Density-matrix conditions for a 12-site piece of the triangular lattice in the Hubbard model

The sites, with one orbital each, lie on a triangular grid:

   1
 2   3   4   5   6   7
       8   9      10
    11  12

The 18 nearest-neighbour bonds are 1–2–…–7, 8–9, 11–12, 1–3, 3–8, 4–8, 4–9, 5–9, 6–10, 7–10, 8–11, 8–12 and 9–12. The Hamiltonian is H = −t Σ hᵢⱼ + Σ εᵢnᵢ + U Σ nᵢ↑nᵢ↓, where hᵢⱼ = Σσ (c†ᵢσ cⱼσ + h.c.) hops along a bond. Here t = 1 and U = 4, so energies are in units of t. The site energy εᵢ is 2 on site 5, and 0 elsewhere.

We bound E₀, the lowest energy of this finite lattice model with six electrons and any spin, by minimizing ⟨H⟩ under conditions that every two-electron density matrix obeys. The dual solutions are verified in interval arithmetic.

Bounds are rounded outwards (lower ones down, upper ones up). Gaps, gains and their percentages come from the printed numbers.

The one-electron levels are −3.456, −2.096, −1.930, −0.932, 0.102, 0.645, 1 (twice), 1.156, 1.532, 1.959 and 3.021, so six free electrons close a shell below a gap of 0.998. The best determinant found, which breaks spin symmetry with |n↑ − n↓| up to 0.15, gives E₀ ≤ −11.6610 and a Lanczos vector of spin 0 over 48,400 determinants gives E₀ ≤ −12.6994, a correlation energy of 1.0384.

Averaged over spin rotations and the four permutations of the sites that preserve H, the one- and two-electron density matrices have 2967 distinct entries, which fix ⟨H⟩ and are tied by ⟨Σnᵢ⟩ = 6 and ⟨c†c(Σnᵢ − 6)⟩ = 0. Condition D asks for ⟨A†A⟩ ≥ 0 for every combination A of products cc, which gives blocks of 78 singlet and 66 triplet pairs. Alone, it lets all 15 electron pairs take the ground state of two electrons with the one-body terms divided by 5. That energy is at least −1.2073 for a singlet and −1.1105 for a triplet, so E₀ ≥ 15×(−1.2073) = −18.1095. This puts 5.45 electrons in one orbital.

Q does the same for c†c†, and G for c†c less a constant, with 144 charge and 144 spin operators. T1 and T2 ask for ⟨A†A + AA†⟩ ≥ 0 with A made of ccc or of c†cc, in which three-electron terms cancel. Here their terms lie on at most two sites or on one of the 28 connected triples. Symmetry splits the blocks further.

conditions | largest block | seconds | E₀ ≥ | gap/correlation energy
DQ | 57 | 11 | −13.790 | 105%
DG | 102 | 15 | −12.7974 | 9.4%
DQG | 102 | 17 | −12.7612 | 6.0%
DQG + T1 | 140 | 21 | −12.7577 | 5.6%
DQG + T2 terms within a bond | 102 | 17 | −12.7607 | 5.9%
DQG + T2 terms on any two sites | 286 | 27 | −12.7542 | 5.3%
DQG + T1 + T2 | 430 | 72 | −12.7268 | 2.6%

The optima found violate the missing conditions by these lowest eigenvalues, for A with a unit vector of coefficients over distinct products of spin orbitals.

optimum | Q (singlet, triplet) | G (charge, spin) | T1 (spin ½, 3/2) | T2 (spin ½, 3/2)
D | −1.8, −1.8 | −1.8, −11 | −1.8, −1.7 | −8.2, −8.4
DQ | imposed | −0.089, −0.17 | −0.027, −0.0072 | −0.16, −0.16
DG | −0.035, ≥ 0 | imposed | −0.022, ≥ 0 | −0.019, −0.0038
DQG | imposed | imposed | −0.0029, ≥ 0 | −0.0072, −0.0023
DQG + T1 | imposed | imposed | imposed | −0.0070, −0.0023

A most violated T2 operator at the DQG optimum has 3%, 65% and 32% of its weight on one, two and three sites. Of the 0.0344 that T1 and T2 gain together, T1 alone brings 10% and T2 within bonds 1%. Taking one block out of DQG lowers its unrounded bound by 0.792 for D's singlets, 0.294 for G's spin block, 0.036 for Q's singlets, 0.017 for G's charge block and 0.009 for D's triplets, and by under 0.001 for Q's triplets. Some of the uncertified optimal moments compare with the symmetry-averaged trial state's as follows.

moment | DQ | DQG | all five | trial state
⟨n₁⟩ | 0.568 | 0.563 | 0.568 | 0.574
⟨n₃⟩ | 0.654 | 0.652 | 0.654 | 0.657
⟨n₄⟩ | 0.405 | 0.419 | 0.409 | 0.401
⟨n₅⟩ | 0.129 | 0.147 | 0.145 | 0.140
⟨n₆⟩ | 0.663 | 0.664 | 0.668 | 0.673
⟨n₁↑n₁↓⟩ | 0.010 | 0.028 | 0.030 | 0.032
⟨n₃↑n₃↓⟩ | 0.020 | 0.051 | 0.054 | 0.057
⟨n₄↑n₄↓⟩ | 0.002 | 0.016 | 0.019 | 0.019
⟨n₅↑n₅↓⟩ | 0.0002 | 0.002 | 0.002 | 0.002
⟨n₆↑n₆↓⟩ | 0.021 | 0.049 | 0.050 | 0.051
⟨h₁₂⟩ | 1.075 | 1.052 | 1.060 | 1.071
⟨h₁₃⟩ | 1.078 | 1.052 | 1.063 | 1.076
⟨h₃₄⟩ | 0.684 | 0.713 | 0.706 | 0.700
⟨h₃₈⟩ | 0.452 | 0.463 | 0.454 | 0.442
⟨h₄₅⟩ | 0.334 | 0.364 | 0.358 | 0.343
⟨S₁·S₂⟩ | −0.210 | −0.138 | −0.144 | −0.149
⟨S₁·S₃⟩ | −0.236 | −0.161 | −0.162 | −0.166
⟨S₃·S₄⟩ | −0.079 | −0.063 | −0.059 | −0.057
⟨S₃·S₈⟩ | −0.037 | −0.025 | −0.024 | −0.022
natural occupation 2 | 1.934 | 1.894 | 1.899 | 1.901
natural occupation 3 | 1.866 | 1.860 | 1.874 | 1.895
natural occupation 4 | 0.040 | 0.069 | 0.062 | 0.057
natural occupation 5 | 0.040 | 0.056 | 0.055 | 0.052

As U varies, the first three rungs give these lower bounds.

U | best determinant | trial spin | E₀ ≤ | DQ | DG | DQG | last gap/correlation energy
−4 | −18.591 | 0 | −20.097 | −62.036 | −20.206 | −20.175 | 5.2%
1 | −14.1221 | 0 | −14.2028 | −14.398 | −14.2090 | −14.2065 | 4.6%
2 | −13.290 | 0 | −13.591 | −14.101 | −13.617 | −13.607 | 5.3%
4 | −11.6610 | 0 | −12.6994 | −13.790 | −12.7974 | −12.7612 | 6.0%
8 | −9.487 | 0 | −11.676 | −13.534 | −11.987 | −11.888 | 9.7%
16 | −7.995 | 0 | −10.800 | −13.364 | −11.428 | −11.263 | 17%